The ⁶D terms of g⁵ with Coulomb repulsion on a sphere: a test of Hund's second rule by pair counting

Five electrons occupy the 18 states of one l = 4 shell, without spin–orbit coupling. With n_λ the number of pairs of orbital angular momentum λ,
H = 100 n₀ + 17 n₁ + 20 n₂ − 7 n₃ − n₄ − 17 n₅ − 6 n₆ − 18 n₇ + 20 n₈,
scaled and rounded from Coulomb repulsion on a sphere's surface, less its monopole part. Bound E, the lowest of the two ⁶D terms, and compare it with the term that Hund's rules pick.

Bounds are rounded outwards (lower ones down, upper ones up), and the distance to Hund's term up. Gaps and percentages come from the printed numbers.

Hund's term ⁶N occurs once and contains the determinant with m = 4, 3, 2, 1, 0 up. That has n₁ = 1/3, n₃ = 127/99, n₅ ≈ 2.91 and n₇ ≈ 5.48, so, from the unrounded numbers, E(⁶N) ≈ −151.32.

Minimizing ⟨H⟩ over mean n_λ ≥ 0, under conditions that every state obeys, bounds E from below. Of the 10 pairs, spin 5/2 makes Y = n₁ + n₃ + n₅ + n₇ = S(S + 1)/2 + 3·5·3/8 = 10 triplets. L = 2 fixes X = 2 n₁ + 6 n₂ + 12 n₃ + 20 n₄ + 30 n₅ + 42 n₆ + 56 n₇ + 72 n₈ at 6 + 5·3·20 = 306. So E ≥ −170.3, at n₅ = 127/13 and n₇ = 3/13. The squares of the charge and spin multipoles of rank k ≤ 8 can't be negative: G_k = 5 + 2 Σ R_k n_λ ≥ 0 and G′_k = 15 + 2 (Σ_(λ odd) − 3 Σ_(λ even)) R_k n_λ ≥ 0, with the 6j symbol R_k = 9(−1)^λ{4 4 λ; 4 4 k}. With v particles unpaired (the seniority), the quasi-spin Casimir gives n₀ = (5 − v)(15 − v)/36. Only v = 5 occurs here, so n₀ = 0.

Each step imposes the violated condition that raises the bound most. Bounds come from the unrounded minima.
1. G₂ = 5 + (1540 n₀ + 1309 n₁ + 883 n₂ + 334 n₃ − 230 n₄ − 665 n₅ − 791 n₆ − 392 n₇ + 784 n₈)/770 is −3.55 there. Imposing G₂ ≥ 0 gives E ≥ −148.8, at n₃ ≈ 2.30, n₅ = 317/54 and n₇ ≈ 1.83. In its place, G₆ (which was −3.3) would give −152.0 and G₅ (which was −0.86) would give −164.5.
Now all 16 hold. The linear program's multipliers give a certificate, in which no term after the first is negative in this sector. Using Σ n_λ = 10,
H = −16069/108 + (3748/39) n₀ + (197/13) n₁ + (857/39) n₂ + (148/13) n₄ + (524/39) n₆ + (1198/39) n₈ + (4235/702) G₂ − (113/936) (X − 306) ≥ −16069/108.

The best ⁶D vector in 11 determinants, with n_λ ≈ 0, 0.50, 0, 2.45, 0, 4.59, 0, 2.46, 0, gives E ≤ −130.9. Its excess of 17.9 over −148.8 comes from the certificate's terms (multiplier times value in the unrounded state), led by (4235/702)·1.70 for G₂ (57%) and (197/13)·0.501 for n₁ (42%). The other 1% is rounding. The linear program (3 ms) leaves a gap of 87% of 20.5, that vector's distance to ⁶N. For O cubic in the fermion operators, O†O + OO† ≥ 0 has no three-body part. These T1 and T2 conditions (0.1 s) raise the bound to −138.1 (gap 35%).
So 13.2 ≤ E − E(⁶N) ≤ 20.5, with the lower bound from the run with T1 and T2, whose own certificate isn't printed. The ⁶D terms obey Hund's second rule, as is proved from step 1 on.

Lower and upper bounds on the lowest term of each of these types, measured from ⁶N:
term | how many | linear program | + T1, T2 | at most
⁶S | 1 | 3.2 | 14.5 | 49.6
⁶D | 2 | 2.5 | 13.2 | 20.5
⁶F | 1 | 1.7 | 12.1 | 39.9
⁶G | 2 | 0.8 | 10.7 | 16.6
⁶H | 1 | −0.4 | 9.0 | 34.2
⁶I | 2 | −1.9 | 7.0 | 23.4
⁶K | 1 | −3.6 | 4.7 | 12.6
⁶L | 1 | −5.5 | 2.1 | 24.6